Weighted Anderson clusters for the spin-(½, 1) Heisenberg ladder with unequal diagonals

Each cell n ∈ ℤ has spins aₙ and bₙ of lengths ½ and 1 (ħ = 1), and

H = Σₙ [aₙ·aₙ₊₁ + bₙ·bₙ₊₁ + 0.5 aₙ·bₙ + 0.75 aₙ·bₙ₊₁ − bₙ·aₙ₊₁].

Bound the ground-state energy per cell, e, by sharing each coupling among its copies in a finite cluster, equally and then optimally.

Gaps come from the printed, rounded bounds.

If the translates of K add up to H, then e is at least K's lowest level. All bounds are verified and rounded outwards. On the consecutive sites a₁, b₁, a₂, b₂ (written a₁…b₂), equal shares give

K = a₁·a₂ + b₁·b₂ + (1/4) (a₁·b₁ + a₂·b₂) + (3/4) a₁·b₂ − b₁·a₂.

For total spin 0, with a₁ + b₁ of length ½ or 3/2, the matrix is [[−2, −3√2/4], [−3√2/4, −13/8]]. The sectors of K begin at −(29 + 3√33)/16 ≈ −2.890 for total spin 0 (2 multiplets), −2.454 for 1 (4), −0.971 for 2 (3) and 1.375 for 3 (1). So e ≥ −2.890.

On b₁…b₃, equal shares give

K = a₂·a₃ + (1/2) (b₁·b₂ + b₂·b₃) + (1/4) (a₂·b₂ + a₃·b₃) + (3/4) a₂·b₃ − (1/2) (b₁·a₂ + b₂·a₃).

For total spin 0, with b₁ + a₂ and b₁ + a₂ + b₂ of lengths (½, ½), (3/2, ½), (½, 3/2) or (3/2, 3/2), the matrix is [[−11/9, −11√2/36, −11√2/36, √10/36], [−11√2/36, −101/72, −1/36, −13√5/36], [−11√2/36, −1/36, 61/72, −13√5/36], [√10/36, −13√5/36, −13√5/36, −53/36]]. The sectors of K begin at −2.4414 for total spin 0 (4 multiplets), −2.434 for 1 (9), −1.570 for 2 (8), −0.267 for 3 (4) and 1.375 for 4 (1). The lowest is a root of 512λ⁴ + 1664λ³ + 216λ² − 2506λ − 1381. So e ≥ −2.442.

The lowest multiplet has ⟨b₁·b₂⟩ = −1.44 and ⟨b₂·b₃⟩ = −0.91; ⟨a₂·b₂⟩ = −0.12 and ⟨a₃·b₃⟩ = −0.22; ⟨b₁·a₂⟩ = 0.34 and ⟨b₂·a₃⟩ = 0.47. To first order, moving part of a positive coupling to a copy with a higher mean, or of a negative coupling to a copy with a lower mean, raises the level, though the joint optimum need not follow this for every copy. Optimizing and rounding gives

K = a₂·a₃ + 0.45 b₁·b₂ + 0.55 b₂·b₃ + 0.1 a₂·b₂ + 0.4 a₃·b₃ + 0.75 a₂·b₃ − 0.65 b₁·a₂ − 0.35 b₂·a₃.

The sectors of K begin at −2.411 for total spin 0, −2.416 for 1, −1.570 for 2, −0.381 for 3 and 1.375 for 4. So e ≥ −2.416. This cluster's −2.415 in the table below uses the shares before rounding.

Matrix-product states of bond dimension χ give e ≤ −1.939 (χ = 2), −2.116 (χ = 4), −2.157 (χ = 8), −2.175 (χ = 16), −2.178 (χ = 32) and −2.179 (χ = 48). For 10 of the 14 clusters tried, picked by their results, the table has the lower bound with equal shares, that level's total spin, and the bound with optimized shares. A gap is the distance to −2.179 as a fraction of |e| ≈ 2.179.

cluster | spins | states | equal shares | total spin | gap | optimized | gap | time
a₁…b₂ | 4 | 36 | −2.890 | 0 | 33% | −2.890 | 33% | 0.01 s
b₁…b₃ | 5 | 108 | −2.442 | 0 | 12% | −2.415 | 11% | 0.03 s
b₁…a₄ | 6 | 216 | −2.582 | ½ | 18% | −2.324 | 6.7% | 0.06 s
b₁…b₄ | 7 | 648 | −2.399 | ½ | 10% | −2.266 | 4.0% | 0.2 s
b₁…a₅ | 8 | 1296 | −2.445 | 0 | 12% | −2.255 | 3.5% | 0.4 s
a₁…a₅ | 9 | 2592 | −2.344 | ½ | 7.6% | −2.250 | 3.3% | 1 s
b₁…b₅ | 9 | 3888 | −2.298 | 1 | 5.5% | −2.238 | 2.7% | 1 s
a₁…b₅ | 10 | 7776 | −2.319 | ½ | 6.4% | −2.232 | 2.4% | 2 s
b₁…a₆ | 10 | 7776 | −2.315 | ½ | 6.2% | −2.221 | 1.9% | 2 s
a₁…a₆ | 11 | 15552 | −2.297 | 1 | 5.4% | −2.219 | 1.8% | 6 s

So −2.219 ≤ e ≤ −2.179. The lower bound comes from the row a₁…a₆, by a separate certificate that is not printed. Optimized, b₁…b₄ already beats the −2.297 of eleven spins with equal shares. On a₁…a₅ optimizing gains 0.094. With the rest kept equal, reweighting aₙ·aₙ₊₁ and bₙ·bₙ₊₁ alone recovers 49% of the unrounded gain; aₙ·bₙ alone, 39%; aₙ·bₙ₊₁ alone, 7%; bₙ·aₙ₊₁ alone, 10% (separate gains need not add up).

On a₁…a₆, the rounded shares below, listed from left to right, prove e ≥ −2.226. This cluster's −2.219 in the table above uses the shares before rounding. At the optimum, some state of the lowest level gives all copies of a term one mean. The means are uncertified.

term | copies' means at equal shares | new shares | common mean at the optimum | trial state
aₙ·aₙ₊₁ | −0.58, −0.23, −0.47, −0.23, −0.46 | 0.07, 0.27, 0.31, 0.24, 0.11 | −0.373 | −0.377
bₙ·bₙ₊₁ | −1.45, −1.26, −1.18, −1.54 | 0.11, 0.32, 0.38, 0.19 | −1.316 | −1.305
aₙ·bₙ | −0.39, −0.21, −0.40, −0.30, −0.63 | −0.03, 0.14, 0.25, 0.16, −0.02 | −0.413 | −0.490
aₙ·bₙ₊₁ | 0.07, −0.04, 0.09, 0.19 | 0.02, 0.24, 0.31, 0.18 | 0.128 | 0.257
bₙ·aₙ₊₁ | 0.35, 0.39, 0.40, 0.45, 0.45 | −0.19, −0.21, −0.25, −0.28, −0.07 | 0.420 | 0.446

Periodic rings have the uncertified energies per cell −2.2316 for 4 cells (below [−2.219, −2.179]), −2.1464 for 5 (above) and −2.1902 for 6 (inside).

With coupling J on bₙ·aₙ₊₁, the cluster b₁…b₃ has these rounded best shares. The upper bounds use χ ≤ 16.

J | equal-share bound | shares of bₙ·bₙ₊₁ | aₙ·bₙ | bₙ·aₙ₊₁ | e ≥ | e ≤
−0.25 | −2.313 | 0.45, 0.55 | −0.05, 0.55 | −0.25, 0 | −2.271 | −1.915
−0.5 | −2.324 | 0.45, 0.55 | 0, 0.5 | −0.4, −0.1 | −2.288 | −1.969
−1.5 | −2.653 | 0.45, 0.55 | 0.15, 0.35 | −1, −0.5 | −2.611 | −2.405
−2 | −2.875 | 0.45, 0.55 | 0.2, 0.3 | −1.3, −0.7 | −2.831 | −2.644